Is there a bond in the 3dπ state of OH⁸⁺?

An electron in ℝ³ has H = −½Δ − 8/r_A − 1/r_B in atomic units, with A and B fixed R apart. In ξ = (r_A+r_B)/R and η = (r_B−r_A)/R, the level that becomes 3d in the united atom, 3dπ, has axial angular momentum m = 1, no node in ξ and one node in η. With its energy E(R), does W = E + 8/R have a well, or dip under its limit at infinite R?

Bounds are rounded outwards (lower ones down, upper ones up), with distances after "good to" rounded up. The percentage and the limit on t come from the printed numbers, and are rounded down.

2pπ and 3dπ never cross, so at large R they end at −8 (n = 2 on A) and −32/9 (n = 3 on A), 3dπ with parabolic numbers n₁ = 0, n₂ = 1. There W ≈ −32/9 + 7/R − 9/(16R²) + 9/(64R³) (uncertified), which repels at long range through the charges 1 and 7 of the fragments.

With E = −2p²/R², 2r_Ar_B(H−E) is the sum of X = −∂(ξ²−1)∂ + 1/(ξ²−1) + p²(ξ²−1) − 9Rξ on ξ > 1 and Y = −∂(1−η²)∂ + 1/(1−η²) + p²(1−η²) − 7Rη on |η| < 1. X's lowest eigenvalue α and Y's second β grow with p and cancel at the level, so 3dπ lies above a trial energy exactly when α + β > 0 there. On Laguerre and Legendre series, X and Y are diagonal plus a sum of squares. Dropping the squares beyond a cut gives exact floors under α and β, and zeroing the coefficients beyond it gives ceilings. At R = 2.2, cuts at N Laguerre and L Legendre terms give:
N | L | W ≥ | W ≤ | above −32/9?
2 | 3 | −4.46 | 0.17 | undecided
2 | 5 | −1.02 | −0.39 | yes
2 | 7 | −0.47 | −0.44 | yes

By the virial theorem the product RE falls as R grows, with slope −⟨−½Δ⟩. So a floor under E at R keeps W ≥ −32/9 inwards as far as (RE + 8)/(−32/9). From R = 25:
E(25) ≥ −3.6, so RW ≥ 25×(−3.6) + 8 = −82, good to 23.1.
E(23.1) ≥ −3.6, so RW ≥ 23.1×(−3.6) + 8 = −75.16, good to 21.2.
E(21.2) ≥ −3.61, so RW ≥ 21.2×(−3.61) + 8 = −68.532, good to 19.3.
E(19.3) ≥ −3.61, so RW ≥ 19.3×(−3.61) + 8 = −61.673, good to 17.4.
E(17.4) ≥ −3.62, so RW ≥ 17.4×(−3.62) + 8 = −54.988, good to 15.5.
E(15.5) ≥ −3.63, so RW ≥ 15.5×(−3.63) + 8 = −48.265, good to 13.6.
E(13.6) ≥ −3.64, so RW ≥ 13.6×(−3.64) + 8 = −41.504, good to 11.7.
E(11.7) ≥ −3.65, so RW ≥ 11.7×(−3.65) + 8 = −34.705, good to 9.8.
E(9.8) ≥ −3.67, so RW ≥ 9.8×(−3.67) + 8 = −27.966, good to 7.9.
E(7.9) ≥ −3.7, so RW ≥ 7.9×(−3.7) + 8 = −21.23, good to 6.
E(6) ≥ −3.74, so RW ≥ 6×(−3.74) + 8 = −14.44, good to 4.1.
E(4.1) ≥ −3.83, so RW ≥ 4.1×(−3.83) + 8 = −7.703, good to 2.2.
E(2.2) ≥ −4.09, so RW ≥ 2.2×(−4.09) + 8 = −0.998, good to 0.3.
E(0.3) ≥ −4.52, so RW ≥ 0.3×(−4.52) + 8 = 6.644, which isn't negative.
These 14 steps (90 ms) prove W ≥ −32/9 for all R ≤ 25. They exclude neither a well above −32/9 nor one beyond 25. The 7/R alone would allow steps of 7/(32/9) ≈ 1.97; the first is 1.9, and the shortest but the last 1.9.

At R = 2.2, E ≤ −4.087 lies at least 0.531 under −32/9, which is at least 14.6% of the repulsion 8/2.2. Multiplying both charges by t and dividing R by t multiplies E by t² and the repulsion by t³, so 3dπ would dip under its limit for t < 0.146.